Ground-state bootstrap of a circuit of five Josephson junctions on four islands

Superconducting islands 1, 2, 3 and 4 and the ground, 0, are joined by the junctions 1–2, 1–3 (area 2), 2–0, 3–0 and 4–0. A junction of the default area, 1, has capacitance C and Josephson energy 15, in units of e²/2C. A further capacitance C joins 3–4. H = 4nᵀc⁻¹n + V, where c is the capacitance matrix in units of C, nⱼ = −i ∂/∂φⱼ counts Cooper pairs, with no cut-off, and
  V = −15 cos φ₂ − 15 cos φ₃ − 15 cos φ₄ − 30 cos(φ₁ − φ₃) − 15 cos(φ₁ − φ₂).
Bound the ground energy E₀ on both sides.

Bounds, including derived ones, are rounded outwards (lower ones down, upper ones up). Gaps and growth factors come from the printed numbers.

Here c = [3, −1, −2, 0; −1, 2, 0, 0; −2, 0, 4, −1; 0, 0, −1, 2], so the charging energy is (56n₁² + 56n₁n₂ + 64n₁n₃ + 32n₁n₄ + 52n₂² + 32n₂n₃ + 16n₂n₄ + 40n₃² + 40n₃n₄ + 48n₄²)/19. The ground state is invariant under (φ₁, φ₂, φ₃, φ₄) → (−φ₁, −φ₂, −φ₃, −φ₄). For an angle θ, write i[H, θ] = 2κm with [θ, m] = i, and V′ = i[m, V]. The stationarity of m sin tθ is the recursion 2κt⟨m cos tθ m⟩ = ⟨V′ sin tθ⟩ − ½κt³⟨cos tθ⟩. For instance, at t = 1:
  θ = φ₁ − φ₃: κ = 32/19, m = 0.75n₁ + 0.375n₂ − 0.25n₃ − 0.125n₄, V′ = 5.625 sin φ₂ − 3.75 sin φ₃ − 1.875 sin φ₄ + 30 sin(φ₁ − φ₃) + 5.625 sin(φ₁ − φ₂)
    ⟨m cos θ m⟩ = (4560 + 570⟨cos φ₁⟩ − 256⟨cos(φ₁ − φ₃)⟩ + 855⟨cos(φ₂ − φ₃)⟩ − 855⟨cos(φ₁ + φ₂ − φ₃)⟩ + 285⟨cos(φ₁ − φ₃ + φ₄)⟩ − 285⟨cos(φ₁ − φ₃ − φ₄)⟩ − 570⟨cos(φ₁ − 2φ₃)⟩ + 855⟨cos(φ₁ − φ₂ − φ₃)⟩ − 4560⟨cos(2φ₁ − 2φ₃)⟩ − 855⟨cos(2φ₁ − φ₂ − φ₃)⟩)/1024
  θ = φ₁ − φ₂: κ = 52/19, m = (7n₁ − 6n₂ + 4n₃ + 2n₄)/13, V′ = (−90 sin φ₂ + 60 sin φ₃ + 30 sin φ₄ + 90 sin(φ₁ − φ₃) + 195 sin(φ₁ − φ₂))/13
    ⟨m cos θ m⟩ = (3705 + 1710⟨cos φ₁⟩ − 676⟨cos(φ₁ − φ₂)⟩ + 1710⟨cos(φ₂ − φ₃)⟩ − 1140⟨cos(φ₁ − φ₂ + φ₃)⟩ − 570⟨cos(φ₁ − φ₂ + φ₄)⟩ + 570⟨cos(φ₁ − φ₂ − φ₄)⟩ + 1140⟨cos(φ₁ − φ₂ − φ₃)⟩ − 1710⟨cos(φ₁ − 2φ₂)⟩ − 1710⟨cos(2φ₁ − φ₂ − φ₃)⟩ − 3705⟨cos(2φ₁ − 2φ₂)⟩)/2704

For a real periodic F, H is the local energy ε = (H exp F)/exp F plus a positive form in the operators ∂ⱼ − ∂ⱼF. Take
  F = 1.3 cos φ₂ + 1.1 cos φ₃ + 1.5 cos φ₄ + 2.6 cos(φ₁ − φ₃) + 1.3 cos(φ₁ − φ₂)
  ∂₁F = −2.6 sin(φ₁ − φ₃) − 1.3 sin(φ₁ − φ₂)
  ∂₂F = −1.3 sin φ₂ + 1.3 sin(φ₁ − φ₂)
  ∂₃F = −1.1 sin φ₃ + 2.6 sin(φ₁ − φ₃)
  ∂₄F = −1.5 sin φ₄
  ε = (−13712 − 3172 cos φ₁ − 10870 cos φ₂ − 12050 cos φ₃ − 10650 cos φ₄ − 24340 cos(φ₁ − φ₃) − 10870 cos(φ₁ − φ₂) + 2197 cos 2φ₂ + 1144 cos(φ₂ + φ₃) + 780 cos(φ₂ + φ₄) − 780 cos(φ₂ − φ₄) − 3172 cos(φ₂ − φ₃) + 1210 cos 2φ₃ + 1650 cos(φ₃ + φ₄) − 1650 cos(φ₃ − φ₄) + 2700 cos 2φ₄ + 2028 cos(φ₁ + φ₂ − φ₃) − 780 cos(φ₁ − φ₃ + φ₄) + 780 cos(φ₁ − φ₃ − φ₄) + 1144 cos(φ₁ − 2φ₃) + 1144 cos(φ₁ − φ₂ + φ₃) + 780 cos(φ₁ − φ₂ + φ₄) − 780 cos(φ₁ − φ₂ − φ₄) − 3172 cos(φ₁ − φ₂ − φ₃) + 2028 cos(φ₁ − 2φ₂) + 5408 cos(2φ₁ − 2φ₃) + 2028 cos(2φ₁ − φ₂ − φ₃) + 2197 cos(2φ₁ − 2φ₂))/950
A sum of squares proves ε ≥ −73.2, so E₀ ≥ −73.2.

At level L, an operator O combines products of up to L of V's exponentials, and of up to L − 1 with one nⱼ. Every state has ⟨O†O⟩ ≥ 0, and the ground state is stationary and has ⟨O†[H, O]⟩ ≥ 0 too. The least and greatest ⟨H⟩ that they allow bound E₀, by exactly checked semidefinite duals. The gap is from the lower bound to the best trial energy, relative to the zero-point energy, E₀ − min V ≈ 19.2.

L | operators | lower, from ⟨O†O⟩ alone | lower | upper | gap | seconds
1 | 15 | −71.9 | −71.73 | none | 0.047 | 0.2
2 | 99 | −70.851 | −70.8347 | −67.9 | 2.1×10⁻⁴ | 130

Trial states give E₀ ≤ −65.2 (a product state) and E₀ ≤ −70.8306 (all |nⱼ| ≤ 9). With constraints left out at level 2:

restriction | lower | distance from the best trial energy grows by
no exponential multiplies an nⱼ | −70.95 | ×29
only multiples of one term's angle | −70.8369 | ×1.5
no product of two exponentials | −70.872 | ×10

The constraints bound other means too. The last two columns are uncertified.

mean of | certified at level 2, with ⟨H⟩ ≤ the trial energy | an optimum of ⟨O†O⟩ ≥ 0 at level 1 | product state
cos(φ₁ − φ₂) | [0.87300, 0.87332] | 0.88 | 0.81
cos(φ₁ − φ₃) | [0.92216, 0.92232] | 0.92 | 0.83

With a flux phase of π on junction 1–3 instead, level 2 and a trial state put E₀ in [−53.752, −53.669], higher by at least 17.0. The harmonic approximation min V + ½Σω, with min V ≈ −90 and ω ≈ 6.65, 10.95, 10.95, 10.95, gives −70.25, which is provably too high.